The one-dimensional soft-Coulomb model of [H–Li–H–H]²⁺

Four electrons on a continuous line repel by w(r) = 1/√(r² + 2.25), in atomic units. Fixed nuclei of charges 1, 3, 1 and 1 at x = −4.25, −2.25, 0.25 and 4.25 attract each with v(x) = −1/√((x + 4.25)² + 2.25) − 3/√((x + 2.25)² + 2.25) − 1/√((x − 0.25)² + 2.25) − 1/√((x − 4.25)² + 2.25). E is the lowest singlet, and E′ the lowest triplet. Nuclear repulsion is not included.

Bounds, including those on v and orbital energies, are rounded outwards (lower ones down, upper ones up). Gaps come from the printed numbers.

Cutting the line at ±14 with Neumann conditions can only lower E, and v ≥ −0.480 outside. With one, two, three or four electrons out there, their repulsion dropped and the rest bounded as below, the energy is at least −5.834 − 0.480 = −6.314, −4.579 − 2 × 0.480 = −5.539, −2.554 − 3 × 0.480 = −3.994 or −4 × 0.480 = −1.920. So a lower bound for |x| < 14 holds on the whole line, up to −6.314.

At the nuclei, v(−4.25) = −2/3 − 3/√6.25 − 1/√22.5 − 1/√74.5 = −2.193, v(−2.25) = −1/√6.25 − 2 − 1/√8.5 − 1/√44.5 = −2.893, v(0.25) = −1/√22.5 − 3/√8.5 − 2/3 − 1/√18.25 = −2.141 and v(4.25) = −1/√74.5 − 3/√44.5 − 1/√18.25 − 2/3 = −1.466. Inside the cuts, orbitals 1 to 5 have energies of at least −2.554, −2.027, −1.668, −1.396, −1.201. Dropping w gives E ≥ −2 × 2.554 − 2 × 2.027 = −9.162.

A preliminary trial state gives E ≤ −6.72. Bazley's inequality w ≥ P[P(w + c)⁻¹P]⁻¹P − c holds for any projection P and shift c > 0. If P keeps the orbital products with energy under the cutoff −6.72 + 6c, all others stay at or above −6.72, and a finite matrix gives the bound. Projected singly, the pairs in the orbitals (1,1,2,2), even or odd under exchange, would trade means for harmonic means:
pair | number | ⟨w⟩ | 1/⟨1/(w + 0.02)⟩ − 0.02
(1,1) even | 1 | 0.541 | 0.513
(1,2) odd | 3 | 0.446 − 0.063 ≈ 0.383 | 0.354
(1,2) even | 1 | 0.446 + 0.063 ≈ 0.509 | 0.470
(2,2) even | 1 | 0.426 | 0.360
First order is about −9.162 + 0.541 + 3 × 0.383 + 0.509 + 0.426 ≈ −6.537. The cutoff −6.6 keeps 110 singlets and gives −6.735. The best trial state's main configurations in the first eight orbitals have these uncertified weights.
orbitals | energy | in that matrix's lowest state | in the best trial state
(1,1,2,2) | −2 × 2.554 − 2 × 2.027 = −9.162 | 0.5495 | 0.5482
(1,1,2,4) | −2 × 2.554 − 2.027 − 1.396 = −8.531 | 0.2858 | 0.2856
(1,1,2,3) | −2 × 2.554 − 2.027 − 1.668 = −8.803 | 0.0802 | 0.0802
(1,2,2,3) | −2.554 − 2 × 2.027 − 1.668 = −8.276 | 0.0340 | 0.0348
(1,1,3,3) | −2 × 2.554 − 2 × 1.668 = −8.444 | 0.0187 | 0.0186
(1,1,4,4) | −2 × 2.554 − 2 × 1.396 = −7.900 | 0.0065 | 0.0067
(1,1,2,5) | −2 × 2.554 − 2.027 − 1.201 = −8.336 | 0.0051 | 0.0047
all others | – | 0.0202 | 0.0212

Rayleigh–Ritz with walls at ±14 gives upper bounds, and gaps are relative to w's effect, 2.43.
c | cutoff | Neumann states | lower | upper | gap | time
0.02 | −6.6 | 110 | −6.7344 | −6.7293 | 0.21% | 0.18 s
0.15 | −5.82 | 315 | −6.7313 | −6.7296 | 0.070% | 0.40 s
0.3 | −4.92 | 865 | −6.73035 | −6.72983 | 0.021% | 0.99 s
So −6.73035 ≤ E ≤ −6.72983. Removing electrons in turn (the least spin is lowest, by Lieb–Mattis) leaves [H–Li–H–H]³⁺ in [−5.83375, −5.83361], costing 0.89608 to 0.89674, then [H–Li–H–H]⁴⁺ in [−4.57837, −4.57836], costing 1.25524 to 1.25539, then [H–Li–H–H]⁵⁺ in [−2.55335, −2.55334], costing 2.02501 to 2.02503.

The same method encloses the other state.
state | bound without w (inside the cuts) | main orbitals and weight | lower | upper | minus E
lowest triplet | −8.803 | (1,1,2,3), 39% | −6.65214 | −6.65155 | [0.07769, 0.07880]

Moving the four nuclei gives:
spacings | nuclear repulsion | that plus E | E′ − E
1, 1.5, 3 | 4.5273 | [−3.03713, −3.03644] | [0.15686, 0.15925]
1.5, 2, 3.5 | 3.8054 | [−3.32574, −3.32513] | [0.11079, 0.11290]
2, 2.5, 4 | 3.239468 | [−3.49089, −3.49036] | [0.07769, 0.07880]
2.5, 3, 4.5 | 2.8008 | [−3.57042, −3.56944] | [0.05082, 0.05350]
3.5, 4, 5.5 | 2.1846 | [−3.6096, −3.6081] | [0.0167, 0.0209]
The total falls at each step outwards.